Sturmian bounds for LiH₁₂¹⁴⁺ as a centred truncated tetrahedron

Nucleus 1 (charge 3) is at the origin; nuclei 2–13 (charge 1) are 2 from the origin along the permutations of (3,1,1) with an even number of signs changed. They are held fixed. An electron in ℝ³, at distances r₁, …, r₁₃ from them, has H = −½Δ − 3/r₁ − 1/r₂ − … − 1/r₁₃ in atomic units. We enclose its ground energy E.

Bounds are rounded outwards (lower ones down, upper ones up), and the ratios Mv/v up for E's lower bound and down for its upper one. Gaps and percentages of −E come from the printed bounds.

The point group Td makes the sites within {2–13} equivalent. The table gives the distances Rᵢⱼ, the potential of the other charges Zⱼ, and ⟨H⟩ (rounded up) in each nucleus's own 1s orbital. Distances, overlaps and matrices are shown rounded, but used unrounded.
site | to 1 | to 2–13 | Σ Zⱼ/Rᵢⱼ | 1s energy
1 | – | 2 (×12) | 6.00 | −10.4
2 | 2 | 1.71 (×3), 2.95 (×4), 3.41 (×2), 3.81 (×2) | 5.72 | −5.96
Site 1 gives E ≤ −10.4, and merging all 15 units of charge gives E ≥ −112.5.

In the inner product of −½Δ + k²/2, k/rᵢ = Σₙ Pᵢₙ/n, where Pᵢₙ projects on the n² Sturmians of shell n about site i (hydrogen orbitals, all with exponent k). So H ≥ −k²/2 exactly when K = Σ ZᵢPᵢₙ/n is at most k (Birman–Schwinger). Past shell N, replacing 1/n by 1/(N+1) raises K and gives a lower bound on E, while replacing it by 0 gives an upper bound. As Σₙ Pᵢₙ = 1, either leaves a finite matrix.

For N = 1, K ≤ 7.5 + ½Σ ZᵢPᵢ₁, and that sum's nonzero eigenvalues are those of Mᵢⱼ = S(Rᵢⱼ)Zⱼ, with the overlap S(R) = (1+kR)e^(−kR). For a positive v, the top one lies between the least and greatest (Mv)ᵢ/vᵢ (Collatz–Wielandt). At k = 9.1, S(1.71) = 3.0×10⁻⁶ and the rest are under 0.0005. With v = 1 the greatest ratio is 3.001. So K ≤ 7.5 + 3.001/2 ≤ 9.1, and E ≥ −41.405.
For the upper bound, K ≥ Σ ZᵢPᵢ₁. At k = 2.95, S(1.71) = 0.039, S(2) = 0.019, S(2.95) = 0.0016 and the rest are under 0.0005. With v = 1 on {1} alone the least ratio is 3.000. So K reaches 3.000 ≥ 2.95, and E ≤ −4.35125.

More shells, with k tuned, give these bounds in interval arithmetic. Only functions invariant under Td are needed, as the ground state is positive.
N | functions | tail 15/(N+1) | lower | upper | gap/(−E) | time
1 | 2 | 15/2 | −40.6 | −4.5 | 345% | 10 ms
2 | 6 | 5 | −24.6 | −4.7 | 190% | 10 ms
3 | 13 | 15/4 | −18.1 | −5.6 | 120% | 10 ms
4 | 25 | 3 | −14.6 | −6.8 | 75% | 10 ms
6 | 67 | 15/7 | −11.7 | −9.2 | 24% | 20 ms
8 | 140 | 5/3 | −10.93 | −10.01 | 8.8% | 40 ms
12 | 414 | 15/13 | −10.63 | −10.33 | 2.9% | 0.2 s
16 | 917 | 15/17 | −10.56 | −10.42 | 1.3% | 1.1 s
20 | 1718 | 5/7 | −10.530 | −10.458 | 0.69% | 8.6 s
From N = 12 to 20 the gap falls like N^−2.8. The upper bound passes site 1's −10.4 by N = 16. An uncertified Ritz calculation in 568 Gaussians gives −10.500.

A cut only misprices the weight beyond it. Here, uncertified, are the N = 20 trial state's weights ⟨Pᵢₙ⟩ in percent, the Gaussians' ⟨1/rᵢ⟩ = −∂E/∂Zᵢ, and the same derivative of the N = 2 lower bound.
site | n=1 | 2 | 3 | 4 | 5 | 6 | 7 | 8 | n>8 | ⟨1/rᵢ⟩ | at N=2
1 | 82.4 | 16.1 | 1.4 | 0.1 | <0.1 | <0.1 | <0.1 | <0.1 | <0.1 | 3.00 | 7.00
2 | <0.1 | 0.1 | 1.2 | 6.4 | 18.2 | 26.7 | 18.2 | 7.8 | 21.4 | 0.500 | 2.33
So ⟨−½Δ⟩ ≈ −10.50 + 3×3.00 + 12×0.500 ≈ 4.5. Cutting only some sites from 12 shells to 2 drops the lower bound from −10.63 to −24.51 for {2–13} (133% of −E) and −10.63 for {1} (the same to these digits).

Changing the charge of {2–13}, at N = 12:
charge | E
0.25 | [−6.05, −5.93]
0.5 | [−7.58, −7.39]
0.75 | [−9.10, −8.86]
1 | [−10.63, −10.33]
1.25 | [−12.15, −11.81]
1.5 | [−13.67, −13.29]
E is concave in it, with slope −12⟨1/r₂⟩. So the chords from 1 to 0.25 and 1.5 prove 0.47 ≤ ⟨1/r₂⟩ ≤ 0.557.